Bound states of a waveguide junction with three leads

← A · · · ·
· B · C D ·
· E F G H ·
I J K L M N
O P Q · · ↓
↓ · · · · ·

The lettered columns are 3, 3, 5, 5, 4 and 5 wide, and the rows, from the top, 4, 3, 3, 5 and 4 high. Each arrow continues its row or column to infinity. With hard walls, bound the eigenvalues λₙ of −∇² below the continuum.

Bounds are rounded outwards (lower ones down, upper ones up). Gaps and binding energies come from the printed numbers.

The leads are 3, 4 and 5 wide, so the continuum's edge is π²/25 = 0.3947842. Cutting off the leads and separating these pieces, with Neumann conditions on all sides that aren't entirely wall, can only lower any level that lies below the edge:

piece | size | hard on | levels/π²
A | 3×4 | right, top | too high: (1/6)² + (1/8)² = 25/576
B | 3×3 | left, right | too high: (1/3)² + 0 = 1/9
CDGHLM | 9×11 | bottom, top | 0 + (1/11)² = 1/121; (1/9)² + (1/11)² = 202/9801; 0 + (2/11)² = 4/121; too high: (1/9)² + (2/11)² = 445/9801
EFJKPQ | 8×12 | bottom | 0 + (1/24)² = 1/576; 0 + (1/8)² = 1/64; (1/8)² + (1/24)² = 5/288; (1/8)² + (1/8)² = 1/32; too high: 0 + (5/24)² = 25/576
IO | 3×9 | left, top | (1/6)² + (1/18)² = 5/162; too high: (1/6)² + (1/6)² = 1/18
N | 5×5 | right, top | (1/10)² + (1/10)² = 1/50; too high: (1/10)² + (3/10)² = 1/10

With nine values below 1/25, at most nine levels lie there. Hard walls around CDGHLM (9×11, with 202/9801) and IJKOPQ (11×9, with 202/9801) prove at least two.

Cut each lead off. A hard wall at the cut raises the levels. A Robin wall with the coefficient κ = √(t − ε), where t is that lead's threshold, can only lower any level that lies below the energy ε. With ε at the edge, finite elements (Lehmann–Goerisch from below, Ritz from above) bracket the count:

lead kept, in widths | Robin levels ≥ | hard levels ≤ | count | time
0 | 0.1256, 0.1752, 0.2895, 0.3330, 0.4020 | 0.1261, 0.1767, 0.2990, 0.3969 | 3 to 4 | 0.3 s
1/2 | 0.1258, 0.1758, 0.2946, 0.3520, 0.4020 | 0.1259, 0.1760, 0.2958, 0.3736, 0.4025 | 4 | 0.5 s
3/2 | 0.1258, 0.1759, 0.2951, 0.3590, 0.4020 | 0.1259, 0.1760, 0.2953, 0.3622, 0.4023 | 4 | 0.5 s

Putting ε at each level gives the lower bounds below, and trial tails that decay at the rate κ give the upper ones. Binding is the edge minus the upper bound.

n | widest lead's κ | lower | upper | binding/edge | gap/binding
1 | 0.5185 | 0.125816 | 0.125818 | 68.1% | 0.00074%
2 | 0.4677 | 0.175914 | 0.175915 | 55.4% | 0.00046%
3 | 0.3155 | 0.295172 | 0.295175 | 25.2% | 0.0030%
4 | 0.1851 | 0.360478 | 0.360492 | 8.69% | 0.041%

So exactly four levels lie below the edge. The maps give the trial probabilities in percent (uncertified), with the sign of ψ, or ± where both signs matter.

n = 1, with under 1% in the leads:
 · <1  ·  ·  ·  ·
 · <1  ·  1 <1  ·
 ·  1  7 11  3  ·
 2 12 33 17  3 <1
 1  4  5  ·  ·  ·

n = 2, with under 1% in the leads:
  ·  <1   ·   ·   ·   ·
  ·  <1   ·  +3  +2   ·
  ·  −1  ±1 +17  +9   ·
 −3 −13 −11 +16 +11  +1
 −1  −6  −5   ·   ·   ·

n = 3, with 1% in the leads:
  ·  <1   ·   ·   ·   ·
  ·  <1   ·  −1  −1   ·
  ·  <1  +9  ±4  −7   ·
 −5 −10 +19  ±9 −11  −4
 −5 −11  −3   ·   ·   ·

n = 4, with 18% in the leads:
  ·  <1   ·   ·   ·   ·
  ·  <1   ·  −5  −2   ·
  ·  <1  +1  −9  ±2   ·
 −1  ±1  +3  ±1 +18 +36
 −1  −2  <1   ·   ·   ·